Partition function of an Ising ferromagnet on a 2×5 grid with both diagonals

Spins σ = ±1 on sites a to j have H = −ΣJσσ′ over 21 bonds.
J = 1: ab, af, ag, bc, bf, bg, bh, cd, cg, ch, ci, de, dh, di, dj, ei, ej, fg, gh, hi, ij
Bound ln Z at kT = 2.

Bounds are rounded outwards (lower ones down, upper ones up), and the gaps between them come from the printed numbers.

As a trial state, keep only the tree ag, bg, ch, ci, di, ei, fg, gh, ij. Correlations multiply along it, with t = tanh(1/2) = 0.4621, so the other bonds' J⟨σσ⟩ are: ab via g, t²; af via g, t²; bc via gh, t³; bf via g, t²; bh via g, t²; cd via i, t²; cg via h, t²; de via i, t²; dh via ic, t³; dj via i, t²; ej via i, t²; hi via c, t². Gibbs–Bogoliubov adds (10t² + 2t³)/T to 10 ln 2 + 9 ln cosh(1/2), so ln Z ≥ 9.178. Retuning the tree's correlations gives 11.459, with ch moving most, to 0.98.

If a random tree contains each bond with probability ρ, then H is the mean of tree models with couplings J/ρ, and convexity bounds ln Z from above. With the three trees
af, bf, bg, ch, ci, de, ei, gh, ij
ab, bf, cd, cg, dh, dj, ej, fg, hi
ab, af, ag, bc, bh, cd, di, ej, ij
equally likely, ln Z ≤ 10 ln 2 + 4 ln cosh(3/4) + 5 ln cosh(3/2) ≤ 12.242. Over all 27,648 spanning trees, ρ is the effective resistance: 1/3 on bg, ch, di; 5/12 on bc, bh, cd, cg, ci, dh, gh, hi; 11/24 on ab, ag, bf, de, dj, ei, fg, ij; 1/2 on af, ej. That gives 12.051.

Any n sites can hold Σρ ≤ n − 1, and within that limit the best ρ evens out |J|/ρ. The densest part is the whole graph, with Σ|J| = 21 for nine tree bonds. So ln Z ≤ 10 ln 2 + 9 ln cosh(7/6) ≤ 12.027, whatever the signs.

Splitting Z by the relative signs of some spins merges them into one, which feels the sum of their fields. Each line bounds one branch's ln Z with its own best ρ, after any constant ΣJσσ′/T among the merged spins.
c = h: field 2b + 2d + 2g + 2i; 1/2 + 9 ln 2 + 8 ln cosh(5/4) ≤ 11.8243
c = −h: field 0; −1/2 + 9 ln 2 + 6 ln cosh(1) ≤ 8.3411
c = h = b: field a + 2d + f + 3g + 2i; 3/2 + 8 ln 2 + ln cosh(3/2) + 6 ln cosh(5/4) ≤ 11.7151
c = h = −b: field −a + 2d − f + g + 2i; −1/2 + 8 ln 2 + 4 ln cosh(5/4) + 3 ln cosh(1) ≤ 8.8895
c = −h = b: field a + f + g; −1/2 + 8 ln 2 + 6 ln cosh(1) ≤ 7.6479
c = −h = −b: field −a − f − g; −1/2 + 8 ln 2 + 6 ln cosh(1) ≤ 7.6479
c = h = b = a: field 2d + 2f + 4g + 2i; 2 + 7 ln 2 + ln cosh(2) + ln cosh(3/2) + 4 ln cosh(5/4) ≤ 11.5755
c = h = b = −a: field 2d + 2g + 2i; 1 + 7 ln 2 + 4 ln cosh(5/4) + ln cosh(1) + ln cosh(1/2) ≤ 8.9489
c = h = −b = a: field 2d + 2g + 2i; −1 + 7 ln 2 + 4 ln cosh(5/4) + ln cosh(1) + ln cosh(1/2) ≤ 6.9489
c = h = −b = −a: field 2d − 2f + 2i; 7 ln 2 + 4 ln cosh(5/4) + ln cosh(1) + ln cosh(1/2) ≤ 7.9489
c = −h = b = a: field 2f + 2g; 7 ln 2 + 2 ln cosh(5/4) + 3 ln cosh(1) ≤ 7.4249
c = −h = b = −a: field 0; −1 + 7 ln 2 + 3 ln cosh(1) + ln cosh(1/2) ≤ 5.2735
c = −h = −b = a: field 0; −1 + 7 ln 2 + 3 ln cosh(1) + ln cosh(1/2) ≤ 5.2735
c = −h = −b = −a: field −2f − 2g; 7 ln 2 + 2 ln cosh(5/4) + 3 ln cosh(1) ≤ 7.4249
The table sums Z over these branches and those of further splits, giving each its own retuned tree for the lower bound. The spins are picked greedily for the upper bound, in an untimed search. Gaps are relative to ln Z − 10 ln 2, which by enumeration is 4.615.
spins merged | ln Z ≥ | ln Z ≤ | gap | time
ch | 11.459 | 11.855 | 8.6% | 0.1 s
chb | 11.482 | 11.805 | 7.0% | 0.2 s
chba | 11.502 | 11.710 | 4.5% | 0.3 s
chbad | 11.524 | 11.660 | 2.9% | 0.5 s
chbade | 11.543 | 11.566 | 0.50% | 0.3 s
chbadef | 11.544 | 11.556 | 0.26% | 0.4 s

Of 16 rings of 3 bonds, none is frustrated; of 24 rings of 4 bonds, none is frustrated. Enumeration gives the levels −21 (×2), −15 (×8), −13 (×8), −11 (×24), … and ln Z = 11.546. Bethe's choice ρ = 1 gives 9.454, which the bounds already show to be too low. At other temperatures, without branching, ln Z is bounded as follows.
T | tree ≥ | exact | reweighted ≤
8 | 7.02 | 7.13 | 7.31
4 | 7.59 | 7.91 | 8.39
1 | 21.70 | 21.70 | 21.78
1/2 | 42.69 | 42.69 | 42.70